(A + E)⊗e pseudo-Jahn–Teller model: lowest level of a sector

A level |s⟩ (σz = −1) and two degenerate levels |i⟩ (σz = +1) are mixed by two degenerate vibrations aᵢ. Their number of quanta, N = Σaᵢ†aᵢ, has no cut-off, and in units of one quantum
H = N + 0.1σz + 1.5Σᵢ(|s⟩⟨i| + |i⟩⟨s|)(aᵢ + aᵢ†).
Enclose the lowest energy E among the states that H connects to |s⟩ with no quanta.

Bounds are rounded outwards (lower ones down, upper ones up). Gaps, misses and percentage errors come from the printed numbers.

Rotations and reflections leave one state for each N: (Σaᵢ†²)ʲ on the starting state for N = 2j, and Σaᵢ†|i⟩⟨s| on that for N = 2j+1. Raising an |s⟩ state gives Σaᵢaᵢ† = N + 2 as the squared norm, and lowering it gives N. In this chain d(n) = ⟨n|H|n⟩ and β(n) = ⟨n−1|H|n⟩², counting sites from 0.
d(2j) = 2j − 0.1, β(2j) = 2.25(2j).
d(2j+1) = (2j+1) + 0.1 = 2j + 1.1, β(2j+1) = 2.25(2j+2).
Thus d = −0.1, 1.1, 1.9, 3.1, 3.9, 5.1, 5.9, 7.1, … and β = 0, 4.5, 4.5, 9, 9, 13.5, 13.5, 18, ….

For any weight q > 0, a link can lower the energy by at most qψ(n)² + (β/q)ψ(n−1)², by a completed square. So H ≥ diag R, with R(n) = d(n) − q(n) − β(n+1)/q(n+1) and q(0) = 0. The weights q(2j) = 2j and q(2j+1) = 0.9(2j+2) give
R(2j) = 2j − 0.1 − 2j − 2.5 = −2.6,
R(2j+1) = 2j + 1.1 − 0.9(2j+2) − 2.25 = 0.2j − 2.95.
So R = −2.6, −2.95, −2.6, −2.75, −2.6, … and E ≥ R(1) = −2.95.

Now keep sites 0 to 10 exact. For the tail, q(2j) = 0.9(2j) and q(2j+1) = 0.9(2j+2) give
R(2j) = 2j − 0.1 − 0.9(2j) − 2.5 = 0.2j − 2.6,
R(2j+1) = 2j + 1.1 − 0.9(2j+2) − 2.5 = 0.2j − 3.2.
Beyond site 10, R(n) ≥ R(11) = −2.2 ≥ x = −2.71, so there the pivots of H − x, eliminated inwards by p(n) = d(n) − x − β(n+1)/p(n+1), are at least q(n). From q(11) = 10.8, rounding down:
p(10): 12.61 − 27/10.8 → 10.11
p(9): 11.81 − 22.5/10.11 → 9.584
p(8): 10.61 − 22.5/9.584 → 8.262
p(7): 9.81 − 18/8.262 → 7.631
p(6): 8.61 − 18/7.631 → 6.251
p(5): 7.81 − 13.5/6.251 → 5.65
p(4): 6.61 − 13.5/5.65 → 4.22
p(3): 5.81 − 9/4.22 → 3.677
p(2): 4.61 − 9/3.677 → 2.162
p(1): 3.81 − 4.5/2.162 → 1.728
p(0): 2.61 − 4.5/1.728 → 0.005
All are positive, so E ≥ −2.71. The state ψ = (41, −50, 49, −40, 28, −19, 11, −6, 3, −1, 1) has Σψ² = 9495 and Σdψ² = −168.1 + 2750 + 4561.9 + 4960 + 3057.6 + 1841.1 + 713.9 + 255.6 + 71.1 + 9.1 + 9.9 = 18062.1, and the links subtract 2(2050√4.5 + 2450√4.5 + 1960√9 + 1120√9 + 532√13.5 + 209√13.5 + 66√18 + 18√18 + 3√22.5 + 1√22.5) ≥ 43767.8, so ⟨H⟩ ≤ (18062.1 − 43767.8)/9495 ≤ −2.707.

The coupling lowers the level by S = d(0) − E ≈ 2.61. Each row is a separate certificate, whose pivots keep more digits than the worked ones.
last site kept | lower (pivots) | upper (chain cut there) | gap/S | time
1 | −3.00 (tail) | −1.70 | 0.50 | 3 ms
3 | −2.80 (tail) | −2.45 | 0.13 | 4 ms
5 | −2.723 | −2.659 | 0.025 | 3 ms
8 | −2.7088 | −2.7069 | 7.3e-4 | 3 ms
12 | −2.7086072 | −2.7086032 | 1.5e-6 | 3 ms
15 | −2.708606758 | −2.708606741 | 6.5e-9 | 4 ms
(tail): set by the least R further out.

The bound −2.95 misses by 9.2% of S, of which 97.5% is ⟨R⟩ − R(1) and 2.5% the dropped squares. Uncertified, ⟨N⟩ ≈ 1.92 and ⟨σz⟩ ≈ −0.054.

Second-order perturbation theory about site 0 gives −0.1 − 4.5/1.2 ≈ −3.850, which is too low by 44% of S. Fourth order adds (4.5/1.2²)(4.5/1.2 − 4.5/2) ≈ 4.688, and the sum, 0.838, is too high by 136% of S.

With the couplings scaled by λ, new round weights, and the miss and S taken from each row's upper bound:
λ | bound from the least R | E | its miss/S
0.25 | −0.3375 | [−0.3194, −0.3193] | 8.3%
0.5 | −0.9625 | [−0.8774, −0.8773] | 11%
1.5 | −6.325 | [−5.549, −5.548] | 14%
2 | −9.900 | [−9.493, −9.492] | 4.3%
3 | −21.150 | [−20.747, −20.746] | 2.0%